Order of two Bloch levels at k = (1/2, 0, 1/2) in a body-centred orthorhombic lattice with space group I2₁2₁2₁

A particle in the infinite continuum has H = −∇² + V, with

V = −C₁ + 0.8 C₂ − 0.8 C₃
C₁ = sin x cos y
C₂ = cos x sin z
C₃ = sin y cos z

The coordinates are the phases bᵢ·r of the conventional cell's reciprocal basis, so ∇² = ∂x² + 1.5∂y² + 2∂z², with energies in units of ħ²b₁²/2m. Reciprocal vectors G = (h, j, l) have integer entries with h + j + l even, and |G|² = h² + 1.5j² + 2l².

At Bloch vector k = (1/2, 0, 1/2), sector A is even under (x, y, z) → (−x + π, y, −z). Sector B is odd under (−x + π, y, −z). Bound their lowest levels, E_A and E_B, and Δ = E_B − E_A.

Bounds are rounded outwards (lower ones down, upper ones up). Percentages, and bounds on Δ for this V, come from the printed numbers.

Term by term V ≥ −(1×1 + 0.8×1 + 0.8×1) = −2.6, and subdividing the cell proves V ≥ v = −1.33.

Sector A has symmetrized waves of kinetic energy 0.75, 2.25, 2.25, …, of which 15 are needed.

function | kinetic energy t | mean square
f₁ = cos(x/2 + z/2) + sin(x/2 + z/2) | 0.75 | 1
f₂ = cos(x/2 + y − z/2) + sin(x/2 − y − z/2) | 2.25 | 1
f₃ = sin(x/2 + y − z/2) + cos(x/2 − y − z/2) | 2.25 | 1
f₄ = cos(3x/2 − z/2) − sin(3x/2 − z/2) | 2.75 | 1
f₅ = cos(3x/2 + y + z/2) − sin(3x/2 − y + z/2) | 4.25 | 1
f₆ = sin(3x/2 + y + z/2) − cos(3x/2 − y + z/2) | 4.25 | 1
f₇ = cos(x/2 − 3z/2) + sin(x/2 − 3z/2) | 4.75 | 1
f₈ = cos(x/2 + y + 3z/2) + sin(x/2 − y + 3z/2) | 6.25 | 1
f₉ = sin(x/2 + y + 3z/2) + cos(x/2 − y + 3z/2) | 6.25 | 1
f₁₀ = cos(3x/2 + 3z/2) − sin(3x/2 + 3z/2) | 6.75 | 1
f₁₁ = cos(x/2 + 2y + z/2) + sin(x/2 − 2y + z/2) | 6.75 | 1
f₁₂ = sin(x/2 + 2y + z/2) + cos(x/2 − 2y + z/2) | 6.75 | 1
f₁₃ = cos(3x/2 + y − 3z/2) − sin(3x/2 − y − 3z/2) | 8.25 | 1
f₁₄ = cos(3x/2 + 2y − z/2) − sin(3x/2 − 2y − z/2) | 8.75 | 1
f₁₅ = cos(x/2 + 2y − 3z/2) + sin(x/2 − 2y − 3z/2) | 10.75 | 1

C₁f₁ = (1/4) f₂ + (1/4) f₃ − (1/4) f₅ + (1/4) f₆
C₂f₁ = (1/4) f₁ + (1/4) f₄ − (1/4) f₇ − (1/4) f₁₀
C₃f₁ = −(1/4) f₂ + (1/4) f₃ − (1/4) f₈ + (1/4) f₉
Vf₁ = 0.2 f₁ − 0.05 f₂ − 0.45 f₃ + 0.2 f₄ + 0.25 f₅ − 0.25 f₆ − 0.2 f₇ + 0.2 f₈ − 0.2 f₉ − 0.2 f₁₀
C₁f₃ = (1/4) f₁ − (1/4) f₄ + (1/4) f₁₂ − (1/4) f₁₄
C₂f₃ = −(1/4) f₃ − (1/4) f₅ + (1/4) f₉ + (1/4) f₁₃
C₃f₃ = (1/4) f₁ + (1/4) f₇ − (1/4) f₁₁ − (1/4) f₁₅
Vf₃ = −0.45 f₁ − 0.2 f₃ + 0.25 f₄ − 0.2 f₅ − 0.2 f₇ + 0.2 f₉ + 0.2 f₁₁ − 0.25 f₁₂ + 0.2 f₁₃ + 0.25 f₁₄ + 0.2 f₁₅

So f₁ has energy θ = 0.75 + 0.2 = 0.95, and squared couplings (after normalization) w₂ = 0.05² = 0.0025, w₃ = 0.45² = 0.2025, w₄ = 0.2² = 0.04, w₅ = 0.25² = 0.0625, w₆ = 0.25² = 0.0625, w₇ = 0.2² = 0.04, w₈ = 0.2² = 0.04, w₉ = 0.2² = 0.04 and w₁₀ = 0.2² = 0.04. Orthogonal to f₁ and f₃, H ≥ t + v ≥ 2.25 − 1.33 = 0.92. So E = 0.606 is a lower bound if the Schur complement of H − E on f₁ and f₃ is nonnegative. Each other function lowers that by at most the product of its couplings over t + v − E, which leaves [[a, b], [b, c]], with
a = 0.344 − 0.0025/0.314 − 0.04/0.814 − 0.125/2.314 − 0.04/2.814 − 0.08/4.314 − 0.04/4.814 ≥ 0.1918
c = 1.444 − 0.0625/0.814 − 0.04/2.314 − 0.04/2.814 − 0.04/4.314 − 0.1025/4.814 − 0.04/6.314 − 0.0625/6.814 − 0.04/8.814 ≥ 1.2851
|b| = |−0.45 − 0.05/0.814 + 0.05/2.314 − 0.04/2.814 + 0.04/4.314| ≤ 0.4948
As a > 0 and ac ≥ b², E_A ≥ 0.606. From above, f₁ + u f₃ has energy (0.95 − 0.9 u + 2.05 u²)/(1 + u²), and u = 0.36 gives E_A ≤ 0.790.

Sector B starts at t = 0.75, 2.25, 2.25, …, of which 15 are needed.

function | t | mean square
g₁ = cos(x/2 + z/2) − sin(x/2 + z/2) | 0.75 | 1
g₂ = cos(x/2 + y − z/2) − sin(x/2 − y − z/2) | 2.25 | 1
g₃ = sin(x/2 + y − z/2) − cos(x/2 − y − z/2) | 2.25 | 1
g₄ = cos(3x/2 − z/2) + sin(3x/2 − z/2) | 2.75 | 1
g₅ = cos(3x/2 + y + z/2) + sin(3x/2 − y + z/2) | 4.25 | 1
g₆ = sin(3x/2 + y + z/2) + cos(3x/2 − y + z/2) | 4.25 | 1
g₇ = cos(x/2 − 3z/2) − sin(x/2 − 3z/2) | 4.75 | 1
g₈ = cos(x/2 + y + 3z/2) − sin(x/2 − y + 3z/2) | 6.25 | 1
g₉ = sin(x/2 + y + 3z/2) − cos(x/2 − y + 3z/2) | 6.25 | 1
g₁₀ = cos(3x/2 + 3z/2) + sin(3x/2 + 3z/2) | 6.75 | 1
g₁₁ = cos(x/2 + 2y + z/2) − sin(x/2 − 2y + z/2) | 6.75 | 1
g₁₂ = sin(x/2 + 2y + z/2) − cos(x/2 − 2y + z/2) | 6.75 | 1
g₁₃ = cos(3x/2 + y − 3z/2) + sin(3x/2 − y − 3z/2) | 8.25 | 1
g₁₄ = cos(3x/2 + 2y − z/2) + sin(3x/2 − 2y − z/2) | 8.75 | 1
g₁₅ = cos(x/2 + 2y − 3z/2) − sin(x/2 − 2y − 3z/2) | 10.75 | 1

C₁g₁ = −(1/4) g₂ + (1/4) g₃ + (1/4) g₅ + (1/4) g₆
C₂g₁ = −(1/4) g₁ − (1/4) g₄ + (1/4) g₇ + (1/4) g₁₀
C₃g₁ = (1/4) g₂ + (1/4) g₃ + (1/4) g₈ + (1/4) g₉
Vg₁ = −0.2 g₁ + 0.05 g₂ − 0.45 g₃ − 0.2 g₄ − 0.25 g₅ − 0.25 g₆ + 0.2 g₇ − 0.2 g₈ − 0.2 g₉ + 0.2 g₁₀
C₁g₃ = (1/4) g₁ − (1/4) g₄ − (1/4) g₁₂ − (1/4) g₁₄
C₂g₃ = (1/4) g₃ − (1/4) g₅ − (1/4) g₉ + (1/4) g₁₃
C₃g₃ = (1/4) g₁ + (1/4) g₇ − (1/4) g₁₁ − (1/4) g₁₅
Vg₃ = −0.45 g₁ + 0.2 g₃ + 0.25 g₄ − 0.2 g₅ − 0.2 g₇ − 0.2 g₉ + 0.2 g₁₁ + 0.25 g₁₂ + 0.2 g₁₃ + 0.25 g₁₄ + 0.2 g₁₅

Here θ = 0.75 − 0.2 = 0.55, and w₂ = 0.05² = 0.0025, w₃ = 0.45² = 0.2025, w₄ = 0.2² = 0.04, w₅ = 0.25² = 0.0625, w₆ = 0.25² = 0.0625, w₇ = 0.2² = 0.04, w₈ = 0.2² = 0.04, w₉ = 0.2² = 0.04 and w₁₀ = 0.2² = 0.04. Keeping g₁ and g₃, with E = 0.333 below 2.25 − 1.33:
a = 0.217 − 0.0025/0.587 − 0.04/1.087 − 0.125/2.587 − 0.04/3.087 − 0.08/4.587 − 0.04/5.087 ≥ 0.0893
c = 2.117 − 0.0625/1.087 − 0.04/2.587 − 0.04/3.087 − 0.04/4.587 − 0.1025/5.087 − 0.04/6.587 − 0.0625/7.087 − 0.04/9.087 ≥ 1.9829
|b| = |−0.45 + 0.05/1.087 − 0.05/2.587 + 0.04/3.087 − 0.04/4.587| ≤ 0.4191
As a > 0 and ac ≥ b², E_B ≥ 0.333. From above, g₁ + u g₃ has energy (0.55 − 0.9 u + 2.45 u²)/(1 + u²), and u = 0.22 gives E_B ≤ 0.449.

So far −0.457 ≤ Δ ≤ −0.157, which already puts B lower. Now let P project on a sector's n functions of least kinetic energy, listed above or not. Ritz's upper bound ignores the rest. Schur's lower bound keeps the couplings to them, but lowers V to −1.33 among them. Aronszajn's lowers W = V + 1.33 ≥ 0 to WP(PWP)⁻¹PW, and also bounds the second level, which Temple's inequality needs.

sector | n | Ritz (upper) | Schur | Aronszajn | Temple | (upper − best lower)/splitting | time
A | 1 | 0.95 | 0.41 | 0.50 | no bound | 140% | 5 ms
A | 3 | 0.79 | 0.60 | 0.63 | 0.31 | 50% | 4 ms
A | 7 | 0.715 | 0.688 | 0.689 | 0.603 | 8.1% | 5 ms
A | 17 | 0.6957 | 0.6931 | 0.6932 | 0.6788 | 0.78% | 6 ms
A | 41 | 0.693547 | 0.693530 | 0.693531 | 0.693319 | 0.0050% | 9 ms
A | 94 | 0.69353207 | 0.69353204 | 0.69353204 | 0.69353154 | 9.3×10⁻⁶% | 21 ms
B | 1 | 0.55 | 0.16 | 0.24 | −0.89 | 96% | 5 ms
B | 3 | 0.448 | 0.336 | 0.348 | 0.099 | 31% | 5 ms
B | 7 | 0.396 | 0.365 | 0.367 | 0.311 | 9.0% | 5 ms
B | 17 | 0.3731 | 0.3718 | 0.3718 | 0.3670 | 0.40% | 6 ms
B | 41 | 0.371973 | 0.371959 | 0.371959 | 0.371844 | 0.0044% | 10 ms
B | 94 | 0.37196022 | 0.37196019 | 0.37196019 | 0.37195990 | 9.3×10⁻⁶% | 22 ms

Hence −0.32157188 ≤ Δ ≤ −0.32157182, and B is lower. Among all the levels at this k (uncertified), E_A is band 2 and E_B is band 1.

First-order perturbation theory gives Δ = −0.4. Second order gives 0.95 − 0.205/1.5 − 0.04/2 − 0.125/3.5 − 0.04/4 − 0.08/5.5 − 0.04/6 ≈ 0.726 for A, which is provably too high, by about 10% of |Δ|. For B it gives 0.55 − 0.205/1.5 − 0.04/2 − 0.125/3.5 − 0.04/4 − 0.08/5.5 − 0.04/6 ≈ 0.326, which is provably too low, by about 14% of |Δ|.

With λV in place of V, second order predicts Δ ≈ −0.4 λ.

λ | predicted | certified Δ
−1 | 0.400 | [0.321, 0.322]
0.25 | −0.100 | [−0.0986, −0.0985]
0.5 | −0.200 | [−0.189, −0.188]
1 | −0.400 | [−0.322, −0.321]
2 | −0.800 | [−0.415, −0.414]
4 | −1.60 | [−0.382, −0.381]